Certified correlations of the spin-(½, 1) XXZ chain

Each cell n ∈ ℤ has spins aₙ and bₙ of lengths ½ and 1 (ħ = 1), and

H = Σₙ [aˣₙbˣₙ + aʸₙbʸₙ + bˣₙaˣₙ₊₁ + bʸₙaʸₙ₊₁ + 3 (aᶻₙbᶻₙ + bᶻₙaᶻₙ₊₁)].

Bound the mean of O = aˣₙbˣₙ + aʸₙbʸₙ, averaged over n, in every ground state, and then other correlations.

Bounds, including those on probabilities, are rounded outwards (lower ones down, upper ones up). Widths and probabilities come from the printed bounds.

The spectrum of O runs from about −0.707 to about 0.707. A matrix-product state of bond dimension χ = 16 has energy at most U = −3.165696 per cell. A ground state of H is a trial state for H + tΣₙO, so if that operator's energy is at least L(t), then t⟨O⟩ ≥ L(t) − U.

For t = 0.25, that operator is the sum of the translates of

K = 0.25 (aˣ₁bˣ₁ + aʸ₁bʸ₁) + aˣ₂bˣ₂ + aʸ₂bʸ₂ + 0.75 (bˣ₁aˣ₂ + bʸ₁aʸ₂) + 0.25 (bˣ₂aˣ₃ + bʸ₂aʸ₃) + 3 aᶻ₂bᶻ₂ + 3 bᶻ₁aᶻ₂.

The sectors of K begin at −3.2152 for total Sᶻ = ±½, −3.194 for ±3/2, −3.168 for ±5/2 and 3 for ±7/2. So ⟨O⟩ ≥ (−3.216 + 3.165696)/0.25 ≥ −0.202.

For t = −0.25, take

K = 0.25 (aˣ₁bˣ₁ + aʸ₁bʸ₁) + 0.5 (aˣ₂bˣ₂ + aʸ₂bʸ₂) + 0.75 (bˣ₁aˣ₂ + bʸ₁aʸ₂) + 0.25 (bˣ₂aˣ₃ + bʸ₂aʸ₃) + 3 aᶻ₂bᶻ₂ + 3 bᶻ₁aᶻ₂.

The sectors of K begin at −3.13305 for total Sᶻ = ±½, −3.112 for ±3/2, −3.089 for ±5/2 and 3 for ±7/2. So ⟨O⟩ ≤ (−3.134 + 3.165696)/(−0.25) ≤ −0.126.

Averaged over translations, any state's density matrix on the consecutive sites a₁, b₁, a₂, b₂, a₃, b₃, a₄ (written a₁…a₄) has equal marginals on its first and last five spins. Minimizing the energy over all such matrices, at round values of t picked with hindsight from the optimization below, gives:

t | L(t) | ⟨O⟩
−0.02 | −3.162444 | ≤ −0.1626
−0.01 | −3.164065 | ≤ −0.1631
−0.005 | −3.164882 | ≤ −0.1628
0.005 | −3.166528 | ≥ −0.1664
0.01 | −3.167356 | ≥ −0.1660
0.02 | −3.169026 | ≥ −0.1665

With t optimized for each side (in places only coarsely), and shown rounded, the interval closes as follows. Each row rests on separate certificates, which are not printed. Widths are fractions of the operator's spectral range.

best cluster tried of each length, by L(0) | L(0) | best t found (lower, upper) | ⟨O⟩ | width | time
b₁a₂b₂ | −3.213 | 0.929, −0.68 | −0.292 to −0.097 | 14% | 0.1 s
a₁…b₂ | −3.1712 | 0.258, −0.251 | −0.218 to −0.131 | 6.2% | 0.2 s
a₁…a₃ | −3.16607 | 0.068, −0.068 | −0.177 to −0.154 | 1.6% | 0.4 s
a₁…b₃ | −3.16584 | 0.041, −0.041 | −0.172 to −0.158 | 0.99% | 1 s
a₁…a₄ | −3.165703 | 0.010, −0.010 | −0.1660 to −0.1631 | 0.21% | 9 s

Without any U, a₁…a₄ allows −0.708 to 0.708; with U = −2.99999 (χ = 1), −0.389 to 0.069; with U = −3.16531 (χ = 2), −0.176 to −0.153.

The same method bounds other means. The last two columns, from the density matrix that gives L(0) and from the trial state, are uncertified.

operator | spectral range | proved on a₁…a₄ | width | at L(0) | trial state
aˣₙbˣₙ + aʸₙbʸₙ | 1.414 | −0.1660 to −0.1631 | 0.21% | −0.1646 | −0.1645
aᶻₙbᶻₙ | 1 | −0.47315 to −0.47237 | 0.078% | −0.47276 | −0.47277
(bᶻₙ)² | 1 | 0.97277 to 0.97345 | 0.068% | 0.97311 | 0.97312
aᶻₙaᶻₙ₊₁ | 0.5 | 0.22296 to 0.22362 | 0.13% | 0.22329 | 0.22330
aˣₙaˣₙ₊₁ + aʸₙaʸₙ₊₁ | 1 | 0.01322 to 0.01369 | 0.047% | 0.01345 | 0.01342
bᶻₙbᶻₙ₊₁ | 2 | 0.9436 to 0.9451 | 0.075% | 0.9444 | 0.9444
bˣₙbˣₙ₊₁ + bʸₙbʸₙ₊₁ | 2.828 | 0.02832 to 0.02928 | 0.034% | 0.02880 | 0.02872
aᶻₙbᶻₙ₊₁ | 1 | −0.4592 to −0.4580 | 0.12% | −0.4586 | −0.4586
aˣₙbˣₙ₊₁ + aʸₙbʸₙ₊₁ | 1.414 | −0.0064 to −0.0039 | 0.18% | −0.0052 | −0.0049

These averages over n have consequences. The spin bₙ has z component 0 with mean probability 2.6 to 2.8%.